Weighted cluster bounds for the t–Jz model on the square lattice at n = 3/5

Spin-½ electrons move on an infinite two-dimensional lattice, and the operators c are projected so that no site is doubly occupied. The bond vectors, in the lattice basis, are (1,0), (0,1). Each site has four bonds.

  H = Σ_bonds [−t T_ij + Jz(Sᶻ_i Sᶻ_j − (1/4) n_i n_j)],

with T_ij = Σ_σ (c†_iσ c_jσ + h.c.), n_i = n_i↑ + n_i↓ and S_i the spin at i. Here t = 1 and Jz = 2. There are n = 3/5 electrons per site, with any magnetization, and e is the ground-state energy per site. How well do clusters of 2 to 10 sites bound e from below?

Bounds are rounded outwards (lower ones down, upper ones up), and a tiny safety margin can shift even round values. Unless stated otherwise, gaps and percentages come from the printed numbers.

Single bonds. First write H as a sum of two-site operators h.
  2 per cell: h = −T_12 + 2 Sᶻ_1 Sᶻ_2 − 0.5 n_1 n_2. With N = 0 to 2 electrons the lowest levels are 0, −1 and −1.
A bond holds N = 6/5 on average, and the cheapest mixture has N = 1 and 2, with weights 4/5 and 1/5, so e ≥ 2 × [4/5 × (−1) + 1/5 × (−1)] = −2.0000.

Upper bounds come from trial states. Uncorrelated sites, filled at random, have energy −0.36. A Fermi sea with one fixed spin direction on each site (a net spin of 0.30 per site) gives e ≤ −1.1123. Separate strips holding 7/8 of the bonds, in matrix-product states of bond dimension 120, give e ≤ −1.2787. A gap is the distance from a lower bound to −1.2787, relative to the energy −0.36 + 1.2787 = 0.9187 gained over the uncorrelated sites.

Anderson's clusters. Averaging a ground state over the lattice's symmetries keeps its energy and gives equivalent terms equal means. So if a cluster operator h has the same total coefficient, for each type of term, as one cell of H − μ Σ n_i, then e − 0.6μ = ⟨h⟩, which is at least the lowest level λ of h over all sectors of particle number and Sᶻ. Each bound has its own best μ, and a cluster's means refer to a mixture of the lowest states of h with the right density. The table gives the lower bound on e when each total is shared equally, and when the shares are optimized. Sites are named by position, so 10 is the site at (1,0).
row | sites | shape | bonds | largest sector | equal weights | optimized | gap | seconds
(a) | 00 01 10 | path | 2 | 6 | −1.8829 | −1.8793 | 65% | <0.1
(b) | 00 01 10 11 | 4-ring | 4 | 12 | −1.7490 | −1.7490 | 51% | <0.1
(c) | 00 01 02 11 | star | 3 | 12 | −1.7662 | −1.7334 | 49% | 0.1
(d) | 00 01 02 10 11 | 4-ring, one dangling site | 5 | 30 | −1.6598 | −1.6395 | 39% | 0.3
(e) | 01 10 11 12 21 | star | 4 | 30 | −1.6667 | −1.6001 | 35% | 0.1
(f) | 00 01 02 10 11 12 | two 4-rings | 7 | 90 | −1.6139 | −1.5683 | 32% | 0.2
(g) | 01 02 10 11 12 21 | 4-ring, two dangling sites | 6 | 90 | −1.6194 | −1.5657 | 31% | 0.3
(h) | 00 01 02 10 11 12 21 | two 4-rings, one dangling site | 8 | 210 | −1.6152 | −1.5301 | 27% | 0.9
(i) | 00 01 02 10 11 12 20 21 | three 4-rings | 10 | 560 | −1.5628 | −1.5056 | 25% | 2
(j) | 01 02 10 11 12 13 21 22 | two 4-rings, two dangling sites | 9 | 560 | −1.5934 | −1.4977 | 24% | 1
(k) | 00 01 02 10 11 12 20 21 22 | four 4-rings | 12 | 1680 | −1.5425 | −1.4898 | 23% | 3
(l) | 01 02 03 10 11 12 13 21 22 | three 4-rings, one dangling site | 11 | 1680 | −1.5608 | −1.4891 | 23% | 12
(m) | 01 02 03 10 11 12 13 21 22 23 | four 4-rings, one dangling site | 13 | 4200 | −1.5547 | −1.4785 | 22% | 21
(n) | 01 02 10 11 12 13 20 21 22 31 | three 4-rings, two dangling sites | 12 | 4200 | −1.5651 | −1.4785 | 22% | 23
With equal weights (h), (m) and (n) each lose to some smaller cluster. Optimized, (h) with 7 sites beats every equal-weight row. At equal size, optimized (c) beats (b), (e) beats (d), (g) beats (f), (j) beats (i) and (l) beats (k) despite having fewer bonds.

Number the sites as listed, from 1. Row (a) has bonds 12 13. Its optimized weights, at μ = −1.86, round to
  h = −2(T_12 + T_13)/2 + 4(Sᶻ_1 Sᶻ_2 + Sᶻ_1 Sᶻ_3)/2 − (n_1 n_2 + n_1 n_3)/2 + 0.76 n_1 + 1.1(n_2 + n_3)/2.
With 0, 1, 2, … electrons the lowest levels are about 0.00, −0.763, −0.763, −0.14. The proved minimum gives e ≥ −0.7634 − 1.86 × 0.6 = −1.8794. A separate certificate, not shown, has less rounded coefficients, and its own minimum over all particle numbers gives −1.8793.

Row (f) has bonds 12 14 23 25 36 45 56. Its optimized weights, at μ = −1.08, round to
  h = −1.29(T_12 + T_23 + T_45 + T_56)/4 − 0.28(T_14 + T_36)/2 − 0.43 T_25 + 2.35(Sᶻ_1 Sᶻ_2 + Sᶻ_2 Sᶻ_3 + Sᶻ_4 Sᶻ_5 + Sᶻ_5 Sᶻ_6)/4 + 0.35(Sᶻ_1 Sᶻ_4 + Sᶻ_3 Sᶻ_6)/2 + 1.3 Sᶻ_2 Sᶻ_5 − 0.87(n_1 n_2 + n_2 n_3 + n_4 n_5 + n_5 n_6)/4 + 0.02(n_1 n_4 + n_3 n_6)/2 − 0.15 n_2 n_5 + 0.39(n_1 + n_3 + n_4 + n_6)/4 + 0.69(n_2 + n_5)/2.
The levels are about 0.00, −0.52, −0.874, −0.921, −0.920, −0.86, −0.920. The proved minimum gives e ≥ −0.9209 − 1.08 × 0.6 = −1.5689. A separate certificate with less rounded coefficients gives −1.5683.

Row (g) has bonds 12 14 25 34 45 46. Its optimized weights, at μ = −1.09, round to
  h = −0.36(T_12 + T_25)/2 − 0.89(T_14 + T_45)/2 − 0.75(T_34 + T_46)/2 + 0.58(Sᶻ_1 Sᶻ_2 + Sᶻ_2 Sᶻ_5)/2 + 1.97(Sᶻ_1 Sᶻ_4 + Sᶻ_4 Sᶻ_5)/2 + 1.45(Sᶻ_3 Sᶻ_4 + Sᶻ_4 Sᶻ_6)/2 − 0.47(n_1 n_2 + n_2 n_5)/2 − 0.28(n_1 n_4 + n_4 n_5)/2 − 0.25(n_3 n_4 + n_4 n_6)/2 + 0.32(n_1 + n_5)/2 + 0.27 n_2 + 0.05(n_3 + n_6)/2 + 0.45 n_4.
The levels are about 0.00, −0.59, −0.895, −0.912, −0.913, −0.900, −0.910. The proved minimum gives e ≥ −0.9134 − 1.09 × 0.6 = −1.5674. A separate certificate with less rounded coefficients gives −1.5657.

Row (k) has bonds 12 14 23 25 36 45 47 56 58 69 78 89. In its certificate, at μ = −1.28, h is the sum over rows of the coefficient times the average of the operators.
operators | equal share | mean at equal shares (uncertified) | optimized coefficient, rounded
T_ij, total −2:
  T_12, T_14, T_23, T_36, T_47, T_69, T_78, T_89 | 2/3 | 0.51 | −0.81
  T_25, T_45, T_56, T_58 | 1/3 | 0.42 | −1.19
Sᶻ_i Sᶻ_j, total 4:
  Sᶻ_1 Sᶻ_2, Sᶻ_1 Sᶻ_4, Sᶻ_2 Sᶻ_3, Sᶻ_3 Sᶻ_6, Sᶻ_4 Sᶻ_7, Sᶻ_6 Sᶻ_9, Sᶻ_7 Sᶻ_8, Sᶻ_8 Sᶻ_9 | 2/3 | −0.08 | 0.83
  Sᶻ_2 Sᶻ_5, Sᶻ_4 Sᶻ_5, Sᶻ_5 Sᶻ_6, Sᶻ_5 Sᶻ_8 | 1/3 | −0.04 | 3.17
n_i n_j, total −1:
  n_1 n_2, n_1 n_4, n_2 n_3, n_3 n_6, n_4 n_7, n_6 n_9, n_7 n_8, n_8 n_9 | 2/3 | 0.33 | −0.43
  n_2 n_5, n_4 n_5, n_5 n_6, n_5 n_8 | 1/3 | 0.33 | −0.57
n_i, total 1.28:
  n_1, n_3, n_7, n_9 | 4/9 | 0.58 | 0.17
  n_2, n_4, n_6, n_8 | 4/9 | 0.62 | 0.6
  n_5 | 1/9 | 0.59 | 0.51
The levels are about 0.00, −0.36, −0.61, −0.66, −0.722, −0.718, −0.722, −0.686, −0.693, −0.720. The proved minimum gives e ≥ −0.7225 − 1.28 × 0.6 = −1.4905. A separate certificate with less rounded coefficients gives −1.4898. Equal weights let ⟨T_12⟩ exceed ⟨T_25⟩ by 0.09, and the optimum brings both to about 0.39.

Reweighting (k) gains 0.0527, or 20% of its gap at equal weights. By the unrounded bounds of separate runs, reweighting only Sᶻ_i Sᶻ_j gives 27% of that gain, only T_ij gives 19%, only n_i gives 3% and only n_i n_j gives under 1%. Reweighting all but Sᶻ_i Sᶻ_j gives 45%, all but T_ij gives 63%, all but n_i gives 88% and all but n_i n_j gives 98%.

The gap 0.2111 of (k) splits among the terms of H by the difference of their uncertified means:
term | coefficient per site | mean in the bound | in the best trial state | part of the gap
T_ij | −2 | 0.3852 | 0.3516 | 0.067
Sᶻ_i Sᶻ_j | 4 | −0.0847 | −0.0574 | 0.109
n_i n_j | −1 | 0.3806 | 0.3459 | 0.035

Result: −1.4785 ≤ e ≤ −1.2787, a gap of 22%. The lower bound comes from row (m), by a separate certificate that is not shown. The best mean-field energy found, −1.1123, is too high by 0.1664 to 0.3662.